Bazley's bounds for two anyons with statistics parameter 3/4 in a trap, with van der Waals repulsion

Two anyons in a plane gain the phase exp(iπα), α = 3/4, on exchange, and their wavefunction vanishes at contact. They have H = ½(p₁² + p₂² + r₁² + r₂²) + V in oscillator units, with V = 20/r⁶ at distance r. E is the lowest level with relative angular momentum α and an unexcited centre of mass.

Bounds are rounded outwards (lower ones down, upper ones up). Gaps come from the printed numbers.

Write the state as f(r) times the free r^(3/4) exp(−r²/4). On f, H = 11/4 + K + V, and means ⟨…⟩ have the weight r^(5/2) exp(−r²/2). Here Krᵏ = k rᵏ − k(k + 3/2) rᵏ⁻², so Kr² = −7 + 2r². ⟨Krᵏ⟩ = 0 gives ⟨r²⟩ = 7/2, ⟨r⁴⟩ = 77/4, ⟨r⁶⟩ = 1155/8, ⟨r⁸⟩ = 21945/16 and ⟨r¹⁰⟩ = 504735/32.

K has eigenfunctions f₀ = 1 and f₁ = 1 − (2/7)r², at 0 and 2, and ⟨f₁²⟩ = ⟨1 − (4/7)r² + (4/49)r⁴⟩ = 1 − 2 + 11/7 = 4/7. If P projects on the first n, Schwarz's inequality gives Bazley's V ≥ P(PV⁻¹P)⁻¹P. K plus this smaller operator is an n × n matrix with all other levels untouched, so its levels are lower bounds. V⁻¹ = r⁶/20 needs
⟨f₀|r⁶|f₀⟩ = ⟨r⁶⟩ = 1155/8
⟨f₀|r⁶|f₁⟩ = ⟨r⁶ − (2/7)r⁸⟩ = 1155/8 − 3135/8 = −495/2
⟨f₁|r⁶|f₁⟩ = ⟨r⁶ − (4/7)r⁸ + (4/49)r¹⁰⟩ = 1155/8 − 3135/4 + 72105/56 = 9075/14.
Normalized, V⁻¹ ≈ [[7.219, −16.37], [−16.37, 56.72]], which is inverted before rounding.
n = 1 gives the level 20/(1155/8) ≈ 0.139 < 2, so E − 11/4 ≥ 0.138.
For n = 2, inverting and adding K gives [[0.401, 0.116], [0.116, 2.051]], with lowest eigenvalue 1.226 − √(0.825² + 0.116²) ≈ 0.393 < 4, so E − 11/4 ≥ 0.392.

Against the weight's r^(5/2), ⟨r⁻⁶⟩ diverges, so first-order theory gives no upper bound. Here are the bounds on E − 11/4, with gaps relative to V's shift of this level, about 1.07.
n | lower | below the final upper bound
1 | 0.138 | 87%
2 | 0.392 | 63%
4 | 0.885 | 17%
8 | 1.043 | 2.1%
16 | 1.051 | 1.3%
32 | 1.06482 | 0.056%
Inner projections and Rayleigh–Ritz on 24 powers of r, odd ones included and the trial ones starting at r² (0.23 s), give 1.065385 ≤ E − 11/4 ≤ 1.065424. Altogether 3.815385 ≤ E ≤ 3.815424.